The scattering length of the potential e^(−r) − e^(−3r) in the s wave, bounded by its Born series

In the continuum in three dimensions, H = −∇² + g v(r) (ħ = 1, mass ½), with v(r) = e^(−r) − e^(−3r). At zero energy and ℓ = 0 the radial function R approaches 1 − a/r. How tightly do N Born terms confine a at g = 20 and g = −0.93, and what changes with v multiplied by e^(−r)?

Bounds are rounded outwards (lower ones down, upper ones up), as is the limit on the eigenvalues x, but coefficients in formulas go to the nearest. Percentages, except shares of μ, come from the printed numbers.

Expand r R = Σ(−g)ⁿfₙ from the free solution f₀ = r. Later orders are bounded and solve −fₙ₊₁″ = v fₙ with fₙ₊₁(0) = 0. Then a = m₀g − m₁g² + m₂g³ − …, with mₙ = fₙ₊₁(∞).

v f₀ = r e^(−r) − r e^(−3r)
f₁ = 52/27 − (2 + r)e^(−r) + (2/27 + r/9)e^(−3r)
m₀ = 52/27 ≈ 1.925926
v f₁ = 52e^(−r)/27 − (2 + r)e^(−2r) − 52e^(−3r)/27 + (56/27 + 10r/9)e^(−4r) − (2/27 + r/9)e^(−6r)
f₂ = 4367/3888 − 52e^(−r)/27 + (3/4 + r/4)e^(−2r) + 52e^(−3r)/243 − (71/432 + 5r/72)e^(−4r) + (1/324 + r/324)e^(−6r)
m₁ = 4367/3888 ≈ 1.123200
m₂ ≈ 0.7086789, m₃ ≈ 0.4517399, m₄ ≈ 0.2884209, m₅ ≈ 0.1841965, m₆ ≈ 0.1176403

These are moments of a positive measure μ on the eigenvalues x of the Birman–Schwinger kernel K = √v (−∇²)⁻¹ √v, and a = ∫ g dμ/(1 + gx). Here Tr K = 8/9 ≈ 0.88889, which exceeds each x, so 0 < x < 1/1.12. For g > −1.12, Jensen's inequality for dμ shows that (52g/27)/(1 + 4367g/7488) is below a for repulsion and above it for attraction. For x dμ it gives a ≤ 52g/27 − (4367g²/3888)/(1 + 0.630947g). For (1 − 1.12x)dμ, whose mean is (m₁ − 1.12m₂)/(m₀ − 1.12m₁) ≈ 0.493275, it gives a ≥ 1.49250g/(1 + 0.493275g) + 0.433424g/(1 + 25g/28). With m₀m₂ − m₁² ≈ 0.10329, m₀m₃ − m₁m₂ ≈ 0.074030 and m₁m₃ − m₂² ≈ 0.0051683, the two-point Gauss rule sharpens the first formula to (52g/27 + 0.257201g²)/(1 + 0.716746g + 0.0500384g²). Decimals are shown rounded, while these formulas, the Born sums and the bounds use unrounded ones. The tables use such rules for N moments, fixing nodes at the ends of the range as needed (Radau, Lobatto), and gaps are relative to a as found by direct integration.

At g = 20 the series diverges, its radius being below m₀/m₁ ≈ 1.715:
N | Born sum | lower | upper | gap
1 | 38.52 | 2.04 | 38.6 | 881%
2 | −410.8 | 3.04 | 14.7 | 281%
3 | 5259 | 3.20 | 5.53 | 56%
4 | −67020 | 3.99 | 5.32 | 32%
5 | 855900 | 4.01 | 4.218 | 5.0%
6 | −1.093×10⁷ | 4.1414 | 4.212 | 1.7%
7 | 1.396×10⁸ | 4.1421 | 4.1519 | 0.24%
Direct integration (uncertified) gives 4.1498, so the upper bound has 88% of the slack at N = 4.

At g = −0.93 the sector has no bound state, since 0.93 < 1.12:
N | Born sum | lower | upper | gap
1 | −1.791 | −10.56 | −1.79 | 211%
2 | −2.763 | −7.52 | −3.91 | 87%
3 | −3.333 | −4.95 | −4.142 | 19%
4 | −3.671 | −4.257 | −4.16416 | 2.2%
5 | −3.871 | −4.1671 | −4.164661 | 0.059%
6 | −3.990 | −4.164750 | −4.16467720 | 0.0017%
Direct integration (uncertified) gives −4.16467739, so the four-term sum misses by 12% and the Gauss rule by 0.012%.

With v multiplied by e^(−r):
v f₀ = r e^(−2r) − r e^(−4r)
f₁ = 7/32 − (1/4 + r/4)e^(−2r) + (1/32 + r/16)e^(−4r)
m₀ = 7/32 = 0.21875
v f₁ = 7e^(−2r)/32 − (15/32 + r/4)e^(−4r) + (9/32 + 5r/16)e^(−6r) − (1/32 + r/16)e^(−8r)
f₂ = 3047/110592 − 7e^(−2r)/128 + (19/512 + r/64)e^(−4r) − (37/3456 + 5r/576)e^(−6r) + (3/4096 + r/1024)e^(−8r)
m₁ = 3047/110592 ≈ 0.02755172
v f₂ = 3047e^(−2r)/110592 − 9095e^(−4r)/110592 + (47/512 + r/64)e^(−6r) − (661/13824 + 7r/288)e^(−8r) + (1265/110592 + 89r/9216)e^(−10r) − (3/4096 + r/1024)e^(−12r)
f₃ = 206143/55296000 − 3047e^(−2r)/442368 + 9095e^(−4r)/1769472 − (149/55296 + r/2304)e^(−6r) + (745/884736 + 7r/18432)e^(−8r) − (7393/55296000 + 89r/921600)e^(−10r) + (11/1769472 + r/147456)e^(−12r)
m₂ = 206143/55296000 ≈ 0.003727991
m₃ ≈ 0.0005089287
Now Tr K = 3/16 = 0.1875, so 0 < x < 1/5.3. For g > −5.3, 0.168328g/(1 + 0.107161g) + 0.0504215g/(1 + 10g/53) ≤ a ≤ 7g/32 − (3047g²/110592)/(1 + 0.135309g). At g = 20 that is 1.282 ≤ a ≤ 1.402, around the integrated 1.3642, a gap of 8.8% instead of 56%. The Gauss rule (7g/32 + 0.00586374g²)/(1 + 0.152756g + 0.00219754g²) gives a ≥ 1.3620. Numerically, the largest x is 1/7.314 instead of 1/1.566, and its share of μ 91% instead of 90%.